Ground state of 7 logarithmic charges on the interval (0, 1) beside 2 fixed charges

7 classical unit charges move on the interval (0, 1), with the pair energy −ln|x − x′|. Each also has the energy U(x) = −ln|x| − 2 ln|x − 1|, from a charge 1 fixed at 0 and a charge 2 fixed at 1. Find the lowest energy E₀, and how close small clusters come to it from below.

Bounds are rounded outwards (lower ones down, upper ones up). Gaps come from the printed bounds.

With the order fixed, every term is convex, so the energy lies above its tangent plane and a stationary point is that sector's minimum. Following Stieltjes, let y = Π(x − x_i). The force on x_i from the other mobile charges is y″/(2y′), and must equal U′ = −1/x − 2/(x − 1). So (x² − x)y″ + (6x − 2)y′ vanishes at all 7 zeros of y, and is a multiple of y. The leading power fixes the factor as 84.

The operator acts as x ↦ 6x − 2, x² ↦ 14x² − 6x, x³ ↦ 24x³ − 12x², x⁴ ↦ 36x⁴ − 20x³, x⁵ ↦ 50x⁵ − 30x⁴, x⁶ ↦ 66x⁶ − 42x⁵, x⁷ ↦ 84x⁷ − 56x⁶. Matching powers from the top, each coefficient is the one before times −28/9, −21/17, −5/8, −1/3, −6/35, −1/13, −1/42, so y is proportional to the shifted Jacobi polynomial 3978x⁷ − 12376x⁶ + 15288x⁵ − 9555x⁴ + 3185x³ − 546x² + 42x − 1, with zeros at 0.041, 0.134, 0.267, 0.427, 0.596, 0.756, 0.89.

The energy needs only symmetric functions. The discriminant Π(x_i − x_j)² is 2⁻¹⁰·3⁻¹³·5⁶·7⁷·13⁻⁷·17⁻¹¹, while |y(0)| = 2⁻¹·3⁻²·13⁻¹·17⁻¹ and |y(1)| = 2⁻¹·3⁻¹·5·13⁻¹·17⁻¹. So
E₀ = 8 ln 2 + 10.5 ln 3 − 5 ln 5 − 3.5 ln 7 + 6.5 ln 13 + 8.5 ln 17,
which lies between 42.977215 and 42.977216.

Cluster bounds, for comparison. Averaging over all subsets of m charges, E is 42/(m(m − 1)) times the mean energy of a subset in the weaker field tU, with t = (m − 1)/6. The same equation gives a subset's minimum. The last column is the gap per pair, relative to the unit coupling.
m | t | polynomial | best positions | minimum | factor | lower bound | gap
2 | 1/6 | 27x² − 24x + 2 | 0.093, 0.796 | 1.34870 | 21 | 28.322 | 70%
3 | 1/3 | 81x³ − 108x² + 36x − 2 | 0.069, 0.426, 0.838 | 5.04517 | 7 | 35.316 | 36%
4 | 1/2 | 126x⁴ − 224x³ + 126x² − 24x + 1 | 0.057, 0.277, 0.584, 0.86 | 11.02668 | 7/2 | 38.593 | 21%
5 | 2/3 | 72171x⁵ − 160380x⁴ + 126360x³ − 42120x² + 5460x − 182 | 0.05, 0.203, 0.427, 0.669, 0.874 | 19.32829 | 21/10 | 40.589 | 11%
6 | 5/6 | 597051x⁶ − 1592136x⁵ + 1611090x⁴ − 771120x³ + 176715x² − 17136x + 476 | 0.045, 0.161, 0.33, 0.527, 0.721, 0.883 | 29.97317 | 7/5 | 41.962 | 4.8%